Ground-state energy of soft matter in 5 dimensions with the flat-topped repulsion exp(−(r/1.14)³)

Identical classical particles lie in 5 dimensions at mean density 1, with the pair energy v(r) = exp(−(r/1.14)³). They may coincide. Bound e₀, the infimum of the energy per particle e over all periodic configurations, with any cell and any number of particles in it.

Bounds are rounded outwards (lower ones down, upper ones up). Unless stated otherwise, gaps come from the printed bounds, and shares of the gap are rounded so that they add up.

Poisson summation gives, for any smooth and rapidly falling radial h,
e = [ĥ(0) − h(0)]/2 + ½ Σ n (v − h)(r) + ½ Σ m ĥ(k),
where n is the mean number of partners at distance r, m ≥ 0 is the Bragg intensity at |k| > 0 (1 for each reciprocal vector of a lattice), and transforms use exp(−2πik·x). The first term is Cohn and Kumar's bound if h ≤ v and ĥ ≥ 0. Numerically v̂(0) = 15.2488, and v̂ dips to −0.084 at k = 0.85, so h = v isn't allowed. The D₅* crystal has its first Bragg shell at 1.231, and putting that at the dip would take (1.231/0.85)⁵ = 6.4 particles per site.

The best trial crystal from a wider scan, and four of its rivals, with each pair on a site costing v(0) = 1. Both v and e use the unrounded r, and e covers all shells, with the tail bounded.
crystal | per site | first three r (n) on other sites | v(r) | e, at most
D₅ | 7 | 1.817 (280), 2.569 (630), 3.147 (1680) | 0.0175, 1.06×10⁻⁵, 7.3×10⁻¹⁰ | 5.447
D₅* | 7 | 1.695 (70), 1.895 (224), 2.397 (280) | 0.0373, 0.0101, 9.14×10⁻⁵ | 5.450
D₅* | 6 | 1.644 (60), 1.838 (192), 2.325 (240) | 0.0499, 0.0152, 0.000208 | 5.477
D₅ | 8 | 1.866 (320), 2.639 (720), 3.232 (1920) | 0.0125, 4.10×10⁻⁶, 1.3×10⁻¹⁰ | 5.494
D₅ | 6 | 1.762 (240), 2.491 (540), 3.051 (1440) | 0.0250, 2.93×10⁻⁵, 4.7×10⁻⁹ | 5.503

A certificate of degree 3. With x = 0.5πr² and y = πk²/0.5, the transform takes x, x², x³ times e⁻ˣ to 2.5 − y, 8.75 − 7y + y², 39.375 − 47.25y + 13.5y² − y³ times 0.5^(−5/2) e⁻ʸ. So
h = (0.997 + 0.0692x + 0.225x² − 0.032x³) e⁻ˣ has
ĥ = 0.5^(−5/2) (1.87875 − 0.1322y − 0.207y² + 0.032y³) e⁻ʸ.
Interval arithmetic proves h ≤ v and ĥ ≥ 0. It's nearly tight at r = 0 (v = 1.000, h = 0.9970), r = 1.96 (v = 0.006206, h = 0.006170) and k = 0.87 (ĥ = 0.00050). With ĥ(0) = 10.628 it gives e₀ ≥ 4.81.

Higher degrees, verified in the same way, with the best of five widths. Gaps are relative to the correlation energy, 2.177, by which the upper bound undercuts the 7.624 of uncorrelated particles. The shells (uncertified) are the first with a weight over 0.001 in the relaxed optimum, the cheapest n, m ≥ 0 that obey Poisson's formula to that degree. No configuration need have them.
degree | x/πr² | r (n) | k (m) | lower bound | gap | seconds (for that width)
3 | 0.5 | 0 (6.68), 1.964 (501) | 0.865 (62.5) | 4.846 | 28% | 0.03
7 | 0.5 | 0 (6.16), 1.878 (361), 2.948 (2204) | 0.855 (50.4), 1.334 (284) | 5.145 | 14% | 0.04
15 | 0.5 | 0 (6.04), 1.865 (343), 2.837 (1440) | 0.854 (48.7), 1.3 (204) | 5.186 | 12% | 0.05
27 | 0.6 | 0 (6.04), 1.863 (342), 2.829 (1392) | 0.854 (48.6), 1.296 (198) | 5.188 | 12% | 0.1
Degree 41 gave no better verified bound. So 5.188 ≤ e₀ ≤ 5.447.

The gap, from unrounded values, shell by shell in the best trial state:
shell | n or m | share of gap
r = 0 | 6 | under 0.1%
r = 1.817 | 280 | 7.2%
r = 2.569 | 630 | 20.8%
k = 0.778 | 10 | 33.7%
k = 0.87 | 32 | 2.4%
k = 1.101 | 40 | 28.6%
Farther shells supply 7.3%.

The last h also proves e₀ ≥ 5.688ρ − 0.5 at every density ρ. If no two particles are closer than r₀, h ≤ v is only needed beyond it, and degree 41 gives e ≥ 5.220 for r₀ = 0.1, e ≥ 5.308 for r₀ = 0.2 and e ≥ 5.449 for r₀ = 0.3. So no configuration that keeps all particles 0.3 apart can reach e₀.